Stacking of close-packed layers, with J₁, J₂, J₃, J₄, J₅ and K

An infinite stack of close-packed layers has each layer in position A, B or C, unlike the one below. Let σᵢ = +1 if the step to layer i is A→B, B→C or C→A, and −1 otherwise. The energy is the sum over i of w = −J₁σᵢ₋₁σᵢ − J₂σᵢ₋₂σᵢ − J₃σᵢ₋₃σᵢ − J₄σᵢ₋₄σᵢ − J₅σᵢ₋₅σᵢ − Kσᵢ₋₄σᵢ₋₃σᵢ₋₁σᵢ. Bound the least energy per layer, E₀, over all sequences, for (J₁, J₂, J₃, J₄, J₅, K) = (1, −4, −2, −1, 1, −1) and (2, −1, 2, −1, −1, −1).

Call a layer h if its two neighbours have the same position, and c otherwise. Then σ changes sign exactly at the h layers, so the letters fix every term. A sequence is a walk v → v′ on 16 states, the last four symbols, and w(x) is the cost of appending x. For any function u, u(v′) − u(v) telescopes, so E₀ ≥ min [w + u(v′) − u(v)] over all steps. Any cycle's mean cost is an upper bound, and the best u reaches the minimum mean cycle.

For (1, −4, −2, −1, 1, −1), no step is cheaper than appending c to chch, so E₀ ≥ −1 − 4 − 2 + 1 − 1 − 1 = −8.

v | w(c) | w(h)
cccc | 6 | −6
ccch | −6 | 6
cchc | 2 | −2
cchh | −2 | 2
chcc | 4 | −4
chch | −8 | 8
chhc | 0 | 0
chhh | −4 | 4
hccc | 8 | −8
hcch | −8 | 8
hchc | 0 | 0
hchh | 0 | 0
hhcc | 2 | −2
hhch | −6 | 6
hhhc | 2 | −2
hhhh | −6 | 6

Write the state as abde, with c = +1 and h = −1. A linear program finds the best polynomial u of each degree.
Karp's algorithm finds the cycle (cchch) = 15R, which gives E₀ ≤ −22/5. Gaps are relative to the full range of the energy per layer, from the minimum to the maximum mean cycle, 52/5.
Degree 1, 4 coefficients: u = a + 2b gives E₀ ≥ −6, a gap of 15%.
Degree 2, 10 coefficients: u = (−4a − 5b − 15d − 12bd − 7be − 11de)/8 gives E₀ ≥ −9/2, a gap of 0.96%.
Degree 3, 14 coefficients: u = (ab + 4abd − 4b − 9d − be − 3de)/5 gives E₀ ≥ −22/5. Then no excess Δ = w + u(v′) − u(v) + 22/5 is negative:

v | u | Δ(c) | Δ(h)
cccc | −12/5 | 52/5 | 0
ccch | −4/5 | 0 | 56/5
cchc | 4/5 | 16/5 | 0
cchh | 0 | 32/5 | 44/5
chcc | −12/5 | 32/5 | 0
chch | −8/5 | 0 | 76/5
chhc | 4 | 0 | 4/5
chhh | 12/5 | 4/5 | 36/5
hccc | −22/5 | 72/5 | 0
hcch | −14/5 | 0 | 76/5
hchc | 2 | 0 | 4/5
hchh | 6/5 | 36/5 | 28/5
hhcc | −2/5 | 12/5 | 0
hhch | 2/5 | 0 | 56/5
hhhc | 14/5 | 16/5 | 0
hhhh | 6/5 | 0 | 52/5

Δ vanishes along chch → hchc → chcc → hcch → cchc → chch, which repeats (cchch), the polytype 15R with layers ABCACBCABACABCB, so E₀ = (3J₂ + 3J₃ − J₁ − J₄ − 5J₅ − K)/5 = −22/5. No other cycle ties. A cheapest fault, …(cchch) ch (cchch)…, pays 4/5 on hchc → chch. Now vary J₂ alone. As E₀ is concave, certificates at the crossings and limits (not shown) prove the whole table.

a ground state | E₀ | range
(ch) = 4H | J₂ | J₂ ≤ −5
(cchch) = 15R | (3J₂ − 10)/5 | −5 ≤ J₂ ≤ 0
(ccch) = 8H | −2 | 0 ≤ J₂ ≤ 4/3
(ccchhhh) = 7H | (−10 − 3J₂)/7 | 4/3 ≤ J₂ ≤ 6
(c) = 3C | 2 − J₂ | J₂ ≥ 6

For (2, −1, 2, −1, −1, −1), no step is cheaper than appending c to chhh, so E₀ ≥ −2 − 1 − 2 − 1 − 1 − 1 = −8.

v | w(c) | w(h)
cccc | 0 | 0
ccch | −2 | 2
cchc | 0 | 0
cchh | −2 | 2
chcc | −6 | 6
chch | 0 | 0
chhc | 2 | −2
chhh | −8 | 8
hccc | −2 | 2
hcch | 0 | 0
hchc | 2 | −2
hchh | −4 | 4
hhcc | −4 | 4
hhch | −2 | 2
hhhc | 0 | 0
hhhh | −6 | 6

Karp's algorithm finds the cycle (cccch) = 10H, which gives E₀ ≤ −2. Gaps are relative to the full range, 8.
Degree 1, 4 coefficients: u = d + e − a gives E₀ ≥ −4, a gap of 25%.
Degree 2, 10 coefficients: u = (5b + 7d + 4e + 4ab + be − 3de)/4 gives E₀ ≥ −3, a gap of 13%.
Degree 3, 14 coefficients: u = b + d + e − de + bde gives E₀ ≥ −2. Then no excess Δ = w + u(v′) − u(v) + 2 is negative:

v | u | Δ(c) | Δ(h)
cccc | 3 | 2 | 0
ccch | 1 | 0 | 2
cchc | 1 | 0 | 2
cchh | −1 | 2 | 0
chcc | −1 | 0 | 10
chch | 1 | 2 | 0
chhc | 1 | 2 | 0
chhh | −5 | 0 | 10
hccc | 3 | 0 | 2
hcch | 1 | 2 | 0
hchc | 1 | 2 | 0
hchh | −1 | 0 | 2
hhcc | −1 | 2 | 8
hhch | 1 | 0 | 2
hhhc | 1 | 0 | 2
hhhh | −5 | 2 | 8

Δ vanishes along ccch → cchc → chcc → hccc → cccc → ccch, which repeats (cccch), the polytype 10H with layers ABCABCBACB, so E₀ = (J₃ + 3J₄ + 5J₅ − 3J₁ − J₂ − K)/5 = −2. The only other such cycle, (chchh) = 10H, shares no state with it, so there is no residual entropy. Now vary J₃ alone.

a ground state | E₀ | range
(cch) = 6H | J₃ | J₃ ≤ −5
(ccch) = 8H | (J₃ − 5)/2 | −5 ≤ J₃ ≤ 1/3
(cccch) = 10H | (J₃ − 12)/5 | 1/3 ≤ J₃ ≤ 2
(chchh) = 10H | (−4 − 3J₃)/5 | 2 ≤ J₃ ≤ 11/3
(chh) = 9R | (2 − 3J₃)/3 | J₃ ≥ 11/3